Bounds on the lowest ²E′ and ⁴A₂′ levels of three electrons on four charges 3/2 (centred triangle, R = 1.5 bohr)

Three electrons move in the continuum around fixed point charges: X(2), X(3) and X(4) form an equilateral triangle, at a distance R from X(1) at its centre, where R = 1.5. In atomic units Ĥ = h₁ + h₂ + h₃ + 1/r₁₂ + 1/r₁₃ + 1/r₂₃, with h = −∇²/2 − (3/2)/r_X(1) − (3/2)/r_X(2) − (3/2)/r_X(3) − (3/2)/r_X(4). Energies omit the Coulomb energy among the centres, 3·(9/4)/1.5 + 3·(9/4)/2.598 ≈ 7.098. The point group is D3h, with X(1) at (0, 0, 0), X(2) at (1.50, 0, 0), X(3) at (−0.75, 1.30, 0) and X(4) at (−0.75, −1.30, 0). In each of the sectors ²E′ (transforming like x) and ⁴A₂′ (transforming like y(3x² − y²)), the levels are E₀ ≤ E₁ ≤ …, with each multiplet counted once. Enclose E₀.

Bounds are rounded outwards (lower ones and ρ down, upper ones up). Percentage gaps come from the printed numbers.

The simplest bound unites the centres. With the hydrogen-like g_A = −∇²/2 − 6/r_A, h = (1/4)g_X(1) + (1/4)g_X(2) + (1/4)g_X(3) + (1/4)g_X(4), so dropping the repulsion and filling each g's shells gives at least −40.5 for doublets (1s² 2s) and −27 for quartets (1s 2s 2p). The states of h below −0.87 are counted by the eigenvalues above 1 of its Birman–Schwinger kernel. Expanding that in 1540 Sturmians, with a bound on the rest, shows that eigenvalue number 29 is at most 0.974, so there are only 28: 6×a₁′ + 6×e′ + 3×a₂″ + 3×e″ + a₂′. Gaussian orbitals |i⟩ approximate those, and a₁′ + 2×e′ + e″ more allow for correlation. Bounds on their residuals prove h ≥ Σ eᵢ|i⟩⟨i| − 0.87(1 − P), where P projects on all 35. These are the main ones used below, with their radius about the centre of charge, their mean inverse distance from each kind of centre (which shows where they sit) and their e:

orbital | √⟨r²⟩ | ⟨1/r_X(1)⟩ | ⟨1/r_X(2)⟩ | e
1a₁′ | 1.06 | 1.52 | 0.71 | −4.153
1e′ | 1.64 | 0.72 | 0.84 | −3.159
2a₁′ | 1.81 | 1.05 | 0.74 | −2.524
1a₂″ | 1.75 | 0.72 | 0.52 | −2.326
2e′ | 2.1 | 0.58 | 0.56 | −1.940
1e″ | 2.4 | 0.49 | 0.45 | −1.636
3e′ | 3.1 | 0.44 | 0.41 | −1.486

Without repulsion a configuration has its bare energy, the sum of its e. Bazley's projection restores part of the repulsion: by Cauchy–Schwarz, 1/r₁₂ is at least the operator that is (Q r₁₂ Q)⁻¹ on a set Q of orbital pairs and 0 elsewhere. One use of it is to split Ĥ into pairs, as half the sum of hᵢ + hⱼ + 2/rᵢⱼ. Each term is then above −6.279 (³E′) as a triplet and −6.770 (¹A₁′) as a singlet. That gives (3/4)(−6.279 − 6.770) ≥ −9.787 for doublets, which have on average 3/2 pairs of each kind, and (3/2)(−6.279) ≥ −9.419 for quartets, whose three pairs are all triplets. With the three projected repulsions kept together, a state with an electron outside P is only known to lie above the other two electrons' bound plus that electron's −0.87. That is a ceiling on the bounds, at −7.479 − 0.87 = −8.349 for doublets and −6.781 − 0.87 = −7.651 for quartets. With all pairs in Q, the sectors with the lowest bounds are:

sector | lowest configuration | bare | configurations | E₀ ≥
²E′ | (1a₁′)² 1e′ | −4.153 − 4.153 − 3.159 = −11.465 | 2504 | −9.536
²A₁′ | (1a₁′)² 2a₁′ | −4.153 − 4.153 − 2.524 = −10.830 | 1310 | −8.918
²A₂″ | (1a₁′)² 1a₂″ | −4.153 − 4.153 − 2.326 = −10.632 | 1186 | −8.760
²A₂′ | 1a₁′ (1e′)² | −4.153 − 3.159 − 3.159 = −10.471 | 1186 | −8.720
²E″ | (1a₁′)² 1e″ | −4.153 − 4.153 − 1.636 = −9.942 | 2260 | ceiling
⁴A₂′ | 1a₁′ (1e′)² | −4.153 − 3.159 − 3.159 = −10.471 | 580 | −8.998
⁴E′ | 1a₁′ 1e′ 2a₁′ | −4.153 − 3.159 − 2.524 = −9.836 | 1112 | −8.335
⁴E″ | 1a₁′ 1e′ 1a₂″ | −4.153 − 3.159 − 2.326 = −9.638 | 1066 | −8.134
⁴A₁′ | 1a₁′ 1e′ 2e′ | −4.153 − 3.159 − 1.940 = −9.252 | 540 | −7.892
⁴A₂″ | 1a₁′ 2a₁′ 1a₂″ | −4.153 − 2.524 − 2.326 = −9.003 | 538 | ceiling

The next bare energies in ²E′ are 1a₁′ (1e′)² at −10.471, (1a₁′)² 2e′ at −10.246 and 1a₁′ 1e′ 2a₁′ at −9.836. The next bare energies in ⁴A₂′ are 1a₁′ 1e′ 2e′ at −9.252, (1e′)² 2a₁′ at −8.842 and 1a₁′ 1e′ 3e′ at −8.798. With Q limited to pairs of the lowest orbitals (35 s in all), the ceiling and the first two levels' bounds are:

orbitals | ²E′ ceiling | E₀ ≥ | E₁ ≥ | ⁴A₂′ ceiling | E₀ ≥ | E₁ ≥
3 | −8.421 | −9.652 | −9.492 | −7.691 | −9.083 | −8.762
4 | −8.386 | −9.619 | −9.457 | −7.676 | −9.064 | −8.747
5 | −8.382 | −9.616 | −9.453 | −7.676 | −9.064 | −8.747
8 | −8.378 | −9.599 | −8.995 | −7.671 | −9.043 | −8.288
13 | −8.372 | −9.578 | −8.831 | −7.662 | −9.024 | −7.903
18 | −8.368 | −9.572 | −8.826 | −7.661 | −9.021 | −7.837
28 | −8.365 | −9.564 | −8.817 | −7.658 | −9.015 | −7.824
31 | −8.355 | −9.552 | −8.809 | −7.656 | −9.009 | −7.817
35 | −8.349 | −9.536 | −8.792 | −7.651 | −8.998 | −7.808

For a normalized ψ of K symmetrized correlated Gaussians, λ = ⟨Ĥ⟩ is an upper bound and r = (Ĥ − λ)ψ is the residual. If λ < ρ ≤ E₁, then (Ĥ − E₀)(Ĥ − ρ) ≥ 0, which gives Temple's E₀ ≥ λ − ‖r‖²/(ρ − λ). Even with half its kinetic energy, h is certified to stay above −5.6. So with T the electrons' kinetic energy and any s > 0, Ĥ + c ≥ (T + s)/2 for c = 16.8 + s/2. Dividing the product by Ĥ + c discounts the residual's short wavelengths, and gives the weighted bound E₀ ≥ λ − μ(ρ + c)/(ρ − λ) for a certified μ ≥ 2⟨r|(T + s)⁻¹|r⟩. Both norms are rounded up far enough to cover the rounding of λ.

²E′ has ρ = −8.792, s = 5 and c = 19.3:

K | λ | ‖r‖² | μ | Temple's bound | weighted bound | seconds
1 | −8.918 | 5.58 | 0.507 | −53.3 | −51.201 | 0.2
2 | −9.089 | 5.55 | 0.400 | −27.8 | −23.242 | 0.4
4 | −9.331 | 4.92 | 0.193 | −18.46 | −13.094 | 0.9
8 | −9.408 | 3.43 | 0.0850 | −14.98 | −10.858 | 2.1
16 | −9.450 | 2.52 | 0.0401 | −13.28 | −10.091 | 5.8
32 | −9.466 | 1.62 | 0.0138 | −11.87 | −9.682 | 21
64 | −9.4716 | 0.895 | 0.00440 | −10.79 | −9.5397 | 78

In the last row ρ − λ = 0.6796, so the weighted bound subtracts 0.00440·10.508/0.6796 ≤ 0.0681.

⁴A₂′ has ρ = −7.808, s = 5 and c = 19.3:

K | λ | ‖r‖² | μ | Temple's bound | weighted bound | seconds
1 | −8.645 | 5.92 | 0.403 | −15.72 | −14.179 | 0.2
2 | −8.826 | 4.96 | 0.190 | −13.70 | −10.971 | 0.4
4 | −8.925 | 3.69 | 0.0789 | −12.23 | −9.737 | 0.9
8 | −8.958 | 2.61 | 0.0287 | −11.23 | −9.245 | 2.6
16 | −8.9713 | 1.55 | 0.00856 | −10.31 | −9.0559 | 6.8
32 | −8.9748 | 0.800 | 0.00217 | −9.661 | −8.9962 | 22
64 | −8.97575 | 0.405 | 0.000497 | −9.323 | −8.98065 | 85

In the last row ρ − λ = 1.16775, so the weighted bound subtracts 0.000497·11.492/1.16775 ≤ 0.00490.

Here are the lower bounds together. In brackets is each one's gap to the best upper bound, relative to the ionization energy (the ion's ground energy, from a separate trial function, less this level's upper bound: −7.436 + 9.471 = 2.035 for ²E′) and the mean electron repulsion (1.415 for ⁴A₂′).

method | ²E′ | ⁴A₂′
united centres | −40.5 (1525%) | −27 (1274%)
bare | −11.465 (98%) | −10.471 (106%)
pairs | −9.787 (15%) | −9.419 (31%)
Bazley, 35 orbitals | −9.536 (3.2%) | −8.998 (1.6%)
Temple | −10.79 (65%) | −9.323 (25%)
weighted | −9.5397 (3.3%) | −8.98065 (0.35%)
E₀ ∈ | [−9.536, −9.4716] | [−8.98065, −8.97575]

⁴A₂′ − ²E′ is in [0.49095, 0.56025], and the first row whose bound on ⁴A₂′ proves that order is "pairs". Adding at least 7.098 for the centres puts ²E′ above −2.438, at least 0.937 above separated centres with one 1s electron on a charge 3/2, one 1s electron on another charge 3/2 and one 1s electron on another charge 3/2 (−9/8 − 9/8 − 9/8 = −3.375). Adding at least 7.098 for the centres puts ⁴A₂′ above −1.883, at least 1.492 above separated centres with one 1s electron on a charge 3/2, one 1s electron on another charge 3/2 and one 1s electron on another charge 3/2. The lowest doublet is ²E′, as the same methods give ²A₁′ ≥ −8.918, ²A₂″ ≥ −8.760, ²A₂′ ≥ −8.720 and at least −8.349 in every other sector. The lowest quartet is ⁴A₂′, as the same methods give ⁴E′ ≥ −8.335, ⁴E″ ≥ −8.134, ⁴A₁′ ≥ −7.892 and at least −7.651 in every other sector. The last trial functions have these means, which are not bounds (Σ runs over the electrons or their pairs, and equivalent centres are averaged):

state | kinetic energy | r₁₂ | Σ1/rᵢⱼ | Σ1/r_X(1) | Σ1/r_X(2)
²E′ | 3.708 | 2.07 | 1.776 | 3.179 | 2.264
⁴A₂′ | 4.325 | 2.39 | 1.415 | 2.666 | 2.381